Weighted clusters for a compass-type model on the triangular lattice with third-neighbour bonds, K = (1, 0.2)

Spins 1/2 with Pauli matrices σ = (X, Y, Z) sit on the infinite triangular lattice with third-neighbour bonds. Its 2D cell has one site (A), and A(1,0) is A shifted by (1,0) cells. Each cell's six bonds form two symmetry classes:
class 1, K₁ = 1: x-bonds A–A(1,0), A–A(0,1), A–A(1,−1) (first neighbours, making a connected net)
class 2, K₂ = 0.2: y-bonds A–A(2,0), A–A(0,2), A–A(2,−2) (third neighbours, making separate nets)
H = Σ K σᵞᵢσᵞⱼ counts each bond once. Here γ is the bond's own axis. Bound the ground-state energy per site, e.

Bounds are rounded outwards (lower ones down, upper ones up), and a tiny safety margin can shift even round values. Unless stated otherwise, gaps and percentages come from the printed numbers.

Let k₁, k₂ be the means of ⟨σᵞσᵞ⟩ over each class. Then e = 3k₁ + 0.6 k₂. A site's half of its bonds splits by axis into anticommuting sums, with norms (3, 0.6) at A. Their squares add, so e ≥ −√(3² + 0.6²) ≥ −3.0595.

Any state bounds e from above. These repeat a unit along the given cell vectors, perhaps with commuting or disjoint gates on top, so that interval arithmetic can evaluate them on the infinite lattice.
optimized unit | repeated by | e ≤
16 unentangled spins | (4,−4) (2,2) | −1.05 + 10⁻⁶
16 spins with 96 commuting gates exp(−iθSᶻSᶻ), one a bond, in local axes | (4,−4) (2,2) | −1.0574
one 16-site and one 2-site cluster | (4,−2) (1,4) | −1.0627
one 16-site and one 2-site cluster joined by three 4-site gates | (4,−2) (1,4) | −1.0656

For Anderson's cluster bound, spread one cell's total couplings, 3 for k₁ and 0.6 for k₂, over the matching terms in a cluster, to make an operator W. Averaged over its symmetry copies, ⟨W⟩ = e in the ground state, so e ≥ λ for its lowest eigenvalue λ. The weights can be tuned, and other terms added with weights that cancel over equivalent places, since neither changes that average. These are six of 50 clusters tried with tuned weights, each the best trade-off of bound and simplicity in its size range, except III, picked as a weaker contrast:
I, a class-1 triangle with two of its 21 neighbours: A, A(1,0), A(0,1), A(−1,0), A(−1,2)
II, a square with three of its 25 neighbours: A, A(1,0), A(−1,2), A(0,2), A(0,1), A(−1,1), A(−2,2)
III, A with six of its twelve neighbours: A, A(1,0), A(−1,0), A(0,1), A(0,−1), A(1,−1), A(−1,1)
IV, A with six of its twelve neighbours and two further sites: A, A(−1,0), A(1,0), A(0,−1), A(−1,1), A(0,1), A(1,−1), A(−1,−1), A(−2,1)
V, a class-1 triangle with eight of its 21 neighbours: A, A(1,0), A(0,1), A(1,1), A(1,−1), A(2,0), A(2,−1), A(0,−1), A(0,2), A(−1,0), A(−1,2)
VI, a class-1 bond with twelve of its 18 neighbours: A, A(1,0), A(0,1), A(1,−1), A(−1,0), A(2,0), A(0,−1), A(1,1), A(−1,1), A(2,−1), A(0,2), A(1,−2), A(−1,2), A(2,−2)

The table has certified lower bounds on e, with the number of free weights in brackets. The gap is from a row's best bound to the best trial state's energy, relative to that energy's magnitude, 1.0656.
cluster | sites | bonds by class | equal weights | tuned weights | added pair terms | added four-site terms | gap | seconds
I | 5 | 5+3 | −1.8635 | −1.2001 (3) | −1.2001 (9) | −1.2001 (15) | 13% | 0.1
II | 7 | 11+4 | −1.4397 | −1.1895 (13) | −1.1686 (51) | not run | 9.7% | 0.5
III | 7 | 12+3 | −1.5718 | −1.2872 (1) | −1.2872 (3) | −1.2872 (6) | 21% | 0.3
IV | 9 | 16+7 | −1.5366 | −1.1570 (11) | −1.1437 (51) | not run | 7.3% | 2
V | 11 | 20+10 | −1.5361 | −1.1339 (15) | −1.1263 (75) | not run | 5.7% | 10
VI | 14 | 29+16 | −1.3780 | −1.1182 (12) | −1.1114 (66) | not run | 4.3% | 41
On VI, tuned weights close 83% of the gap from −1.3780 and added pair terms 2.2%. The 5 sites of I beat the 7 of III by 0.0871.

Number the sites of VI from 1 to 14. Each row's terms share its weight evenly.
for | terms | equal weight | mean in a ground state of that W | tuned weight
k₁ | 1–2 | 3/29 | −0.946 | 0.122
k₁ | 1–3, 1–4, 2–3, 2–4 | 12/29 | −0.021 | 0.507
k₁ | 1–5, 2–6 | 6/29 | 0.936 | 0.285
k₁ | 1–7, 1–9, 2–8, 2–10 | 12/29 | −0.963 | 0.554
k₁ | 3–8, 3–9, 4–7, 4–10 | 12/29 | −0.005 | 0.462
k₁ | 3–11, 3–13, 4–12, 4–14 | 12/29 | −0.005 | 0.439
k₁ | 5–7, 5–9, 6–8, 6–10 | 12/29 | −0.953 | 0.301
k₁ | 7–12, 8–11, 9–13, 10–14 | 12/29 | −0.977 | 0.215
k₁ | 11–13, 12–14 | 6/29 | −0.975 | 0.115
k₂ | 1–6, 2–5 | 0.075 | −0.155 | 0.096
k₂ | 1–11, 1–14, 2–12, 2–13 | 0.15 | −0.075 | 0.139
k₂ | 3–7, 3–10, 4–8, 4–9 | 0.15 | −0.121 | 0.189
k₂ | 5–12, 5–13, 6–11, 6–14 | 0.15 | −0.116 | 0.095
k₂ | 7–10, 8–9 | 0.075 | −0.048 | 0.081
Equal weights let k₁ be −0.977 on 7–12 but 0.936 on the equivalent 1–5. Tuning gives these two terms the weights 0.054 and 0.14, and both means become −0.328 in a mixture of the tuned W's lowest states. With these rounded weights, interval Cholesky factorization proves W ≥ −1.1183, so e ≥ −1.1183. The table's −1.1182 comes from a separate certificate, with the weights tuned to seven decimals.

That optimum still tells apart operators that the lattice makes equivalent. Added terms equalize the sets (a) and (b) in turn, each the best of up to four tried, using nine of the 54 further free weights.
set | added terms | mean just before its turn | weight
(a) | Z₁Z₆, Z₂Z₅ | 0.151 | 0.0119
(a) | Z₁Z₁₁, Z₁Z₁₄, Z₂Z₁₂, Z₂Z₁₃ | 0.044 | −0.0342
(a) | Z₃Z₁₀, Z₄Z₈, Z₃Z₇, Z₄Z₉ | 0.138 | 0.0316
(a) | Z₅Z₁₂, Z₅Z₁₃, Z₆Z₁₁, Z₆Z₁₄ | 0.056 | −0.015
(a) | Z₇Z₁₀, Z₈Z₉ | 0.136 | 0.0057
(b) | X₁X₈, X₁X₁₀, X₂X₇, X₂X₉ | 0.564 | −0.0335
(b) | X₁X₁₂, X₂X₁₄, X₂X₁₁, X₁X₁₃ | 0.575 | 0.0002
(b) | X₃X₄ | 0.659 | 0.01
(b) | X₃X₆, X₄X₆, X₃X₅, X₄X₅ | 0.575 | −0.014
(b) | X₈X₁₀, X₇X₉ | 0.693 | 0.0307
(b) | X₇X₁₄, X₉X₁₁, X₁₀X₁₂, X₈X₁₃ | 0.644 | 0.0066
The 14 earlier weights are now 0.1359, 0.493, 0.3241, 0.5406, 0.3796, 0.4494, 0.3379, 0.1998, 0.1397, 0.1277, 0.1685, 0.1463, 0.1038, 0.0537. With this rounding, W ≥ −1.1122, so e ≥ −1.1122, a gain of 0.0061. With unrounded weights, the two steps bring 51% and 49% of the gain. The table's −1.1114 comes from a separate certificate, with all 66 free weights tuned to seven decimals.

The best lower bound is the table's entry for VI with added pair terms, whose certificate isn't printed. So −1.1114 ≤ e ≤ −1.0656, which is 0.0156 to 0.0614 below the unentangled state's −1.05. Diagonalizing 15 sites with periods (4,−3) (1,3) gives an uncertified −1.0356, which the upper bound rules out for the infinite lattice.
uncertified mean | optimum of cluster VI | best trial state | difference × coefficient in e
k₁ | −0.3273 | −0.3280 | −0.0021
k₂ | −0.2156 | −0.1359 | 0.0478
The last column adds up to 0.0457, which differs from cluster VI's gap of 0.0458 owing to rounding.

Retuning cluster V, without added terms, at other values of K₂ gives these bounds, beside its uncertified means:
K₂ | e ≥ | k₁ | k₂
−0.4 | −1.5470 | −0.21 | 0.75
−0.2 | −1.1789 | −0.31 | 0.44
0 | −1.0001 | −0.33 | −0.0001
0.4 | −1.2970 | −0.32 | −0.29
0.6 | −1.4739 | −0.31 | −0.30
1 | −1.8464 | −0.30 | −0.32
Used as a trial state at another K₂, the original ground state has energy e + (3k₂)(K₂ − 0.2), which can't be below that row's bound. Since e ≤ −1.0656, K₂ = 1 gives k₂ ≥ (−1.8464 + 1.0656)/2.4 ≥ −0.326 and K₂ = 0 gives k₂ ≤ (−1.0001 + 1.0656)/(−0.6) ≤ −0.109.